Ground-space overlaps and the gap of a 5-state chain with a matrix-product ground state

On an infinite chain with the states |0⟩, |1⟩, |2⟩, |3⟩, |4⟩, Ω has amplitudes ⋯A(s₁)A(s₂)⋯, where
A(0) = [[0,1,0], [0,0,2], [1,0,0]]
A(1) = [[1,0,0], [0,−2,0], [0,0,2]]
A(2) = [[0,0,1], [2,0,0], [0,1,0]]
A(3) = [[1,0,0], [0,2,0], [0,0,1]]
A(4) = [[2,0,0], [0,1,0], [0,0,1]]
In H = Σhᵢ, each h projects 2 adjacent sites on the kernel of their density matrix in Ω. Bound the bulk gap Δ.

All bounds are rounded outwards (lower ones down, upper ones up). Percentages come from the printed bounds.

The entries of A(s₁)A(s₂) give the 2-site states that occur in Ω:
(1,1): 2|02⟩ + |11⟩ + |13⟩ + 2|14⟩ + |20⟩ + |31⟩ + |33⟩ + 2|34⟩ + 2|41⟩ + 2|43⟩ + 4|44⟩
(1,2): −2|01⟩ + 2|03⟩ + |04⟩ + |10⟩ + |22⟩ + |30⟩ + 2|40⟩
(1,3): 2|00⟩ + |12⟩ + 2|21⟩ + |23⟩ + |24⟩ + |32⟩ + 2|42⟩
(2,1): 2|00⟩ − 4|12⟩ + 2|21⟩ + 2|23⟩ + 4|24⟩ + 4|32⟩ + 2|42⟩
(2,2): 2|02⟩ + 4|11⟩ − 4|13⟩ − 2|14⟩ + 2|20⟩ − 4|31⟩ + 4|33⟩ + 2|34⟩ − 2|41⟩ + 2|43⟩ + |44⟩
(2,3): 4|01⟩ + 2|03⟩ + 2|04⟩ − 4|10⟩ + 2|22⟩ + 4|30⟩ + 2|40⟩
(3,1): |01⟩ + |03⟩ + 2|04⟩ + 2|10⟩ + 2|22⟩ + |30⟩ + |40⟩
(3,2): |00⟩ + 2|12⟩ − 2|21⟩ + 2|23⟩ + |24⟩ + |32⟩ + |42⟩
(3,3): |02⟩ + 4|11⟩ + 2|13⟩ + 2|14⟩ + 2|20⟩ + 2|31⟩ + |33⟩ + |34⟩ + 2|41⟩ + |43⟩ + |44⟩
They span 9 of 25 dimensions. Products of length 2 span all 3×3 matrices and 3 sites have exactly 9 zero-energy states. So on any longer stretch those differ only by their end indices, and Ω is the infinite chain's only one.

Lower bounds. Let εₘ be the least nonzero level of m consecutive terms with open ends. Terms more than 1 apart commute, so their products are ≥ 0, and ‖h‖ ≤ 1. Squaring the block and adding its translates, as Knabe did, then gives Δ ≥ (mεₘ − 1)/(m − 1), which no length below makes positive. A semidefinite program also looks for a γ for which H² − γH splits into positive m-term pieces and positive distant products, so Δ ≥ γ.
m | largest matrix | εₘ ≥ | unknowns in the program | γ | seconds
2 | 47 | 0.0515 | 56 | fails (≈ −0.72) | 0.07
3 | 219 | 0.0744 | 2322 | fails (≈ −0.013) | 7

The transfer map E(X) = ΣA(s)XA(s)ᵀ is [[6,1,1], [4,9,4], [1,1,6]] on X₁₁,X₂₂,X₃₃ and [[2,2,2], [2,−1,2], [1,1,5]] on X₁₂,X₂₃,X₃₁ (likewise transposed). From (x − 5)²(x − 11)(x³ − 6x² − 5x + 24)² = 0 its top eigenvalue is λ = 11, with left eigenvector L = diag(1, 1, 1) and right R = diag(1, 4, 1). The next in modulus is 6.18, so the correlation length is 1.73.

Inner products of n-site ground states are entries of Eⁿ, here block by block:
E²: [[41,16,16], [64,89,64], [16,16,41]]; [[10,4,18], [4,7,12], [9,6,29]]
E³: [[326,201,201], [804,929,804], [201,201,326]]; [[46,34,118], [34,13,82], [59,41,175]]
They fix δ = ‖G_XY G_YZ − G_XYZ‖, where G projects on the zero-energy states of adjacent stretches X, Y, Z. Following Fannes, Nachtergaele and Werner, cover the chain by blocks XY of m terms, s = |X| = |Z| sites apart. Each is at least εₘ(1 − G), and those projectors add up to an operator with gap at least 1 − 2δ. Averaging over the s placements gives Δ ≥ (s/m)εₘ(1 − 2δ):
2+1+2 sites: δ ≤ 0.72, no bound
2+2+2 sites: δ ≤ 0.398, Δ ≥ (2/3)·0.0744·0.204 ≥ 0.0101
Nachtergaele's martingale method instead sorts an excitation by the leftmost site Z at which it leaves the ground space. If YZ has n sites and m terms, X is infinite and δ√n < 1, then Δ ≥ εₘ(1 − δ√n)²/m:
∞+2+1 sites: δ ≤ 0.389, δ√3 ≤ 0.674, Δ ≥ 0.0515·0.326²/2 ≥ 0.00273
∞+3+1 sites: δ ≤ 0.219, δ√4 ≤ 0.438, Δ ≥ 0.0744·0.562²/3 ≥ 0.00783

One site has density matrix [[9,0,0,0,0], [0,21,0,−13,−4], [0,0,9,0,0], [0,−13,0,18,11], [0,−4,0,11,9]]/66. A single mode Σₓe^(ikx)(Oₓ − ⟨O⟩)Ω is orthogonal to Ω, so Δ is at most its energy f/S, where f and S are the Fourier sums over all x of ⟨O₀†HOₓ⟩ and of the connected Cₓ = ⟨O₀†Oₓ⟩. Cₓ and S come from unrounded values. The 9 best distinct bounds from the |s⟩⟨t|, with k the best multiple of π/2 or π/3 for each O:
O | ⟨O⟩ | C₀, C₁, C₂ | f | k | S | Δ ≤
|0⟩⟨1| | 0 | 7/22, −1/33, 34/3993 | 0.261 − 0.104 cos k | 0 | 0.272 | 0.578
|0⟩⟨2| | 0 | 3/22, 10/363, 61/3993 | 0.1364 + 0.001988 cos k | 0 | 0.2612 | 0.530
|0⟩⟨3| | 0 | 3/11, 17/726, 101/7986 | 0.207 − 0.0252 cos k | 0 | 166/451 | 0.494
|0⟩⟨4| | 0 | 3/22, 7/363, 34/3993 | 0.1406 − 0.005012 cos k | 0 | 0.2114 | 0.642
|1⟩⟨0| | 0 | 3/22, −1/33, 34/3993 | 0.101 − 0.0499 cos k | 0 | 569/6314 | 0.568
|1⟩⟨1| | 7/22 | 105/484, 5/484, 25/5324 | 0.2541 − 0.04713 cos k | 0 | 185/726 | 0.813
|1⟩⟨3| | −13/66 | 0.234, 245/4356, 0.0256 | 0.2299 − 0.02232 cos k | 0 | 0.4402 | 0.472
|1⟩⟨4| | −2/33 | 289/2178, 32/1089, 0.0134 | 0.1060 − 0.01883 cos k | 0 | 0.2404 | 0.363
|4⟩⟨0| | 0 | 3/22, 7/363, 34/3993 | 0.1807 − 0.009474 cos k | 0 | 0.2114 | 0.810
Optimizing a plane wave of one tensor that replaces the A's on 1, 2, 3 sites (36, 180, 900 parameters, 7 s) gives Δ ≤ 0.0889, 0.0735, 0.0710 at k = 0.

So 0.0101 ≤ Δ ≤ 0.0710, a width of 86% of the upper bound. Overlapping blocks reach 14% of the upper bound, and the martingale method 11%.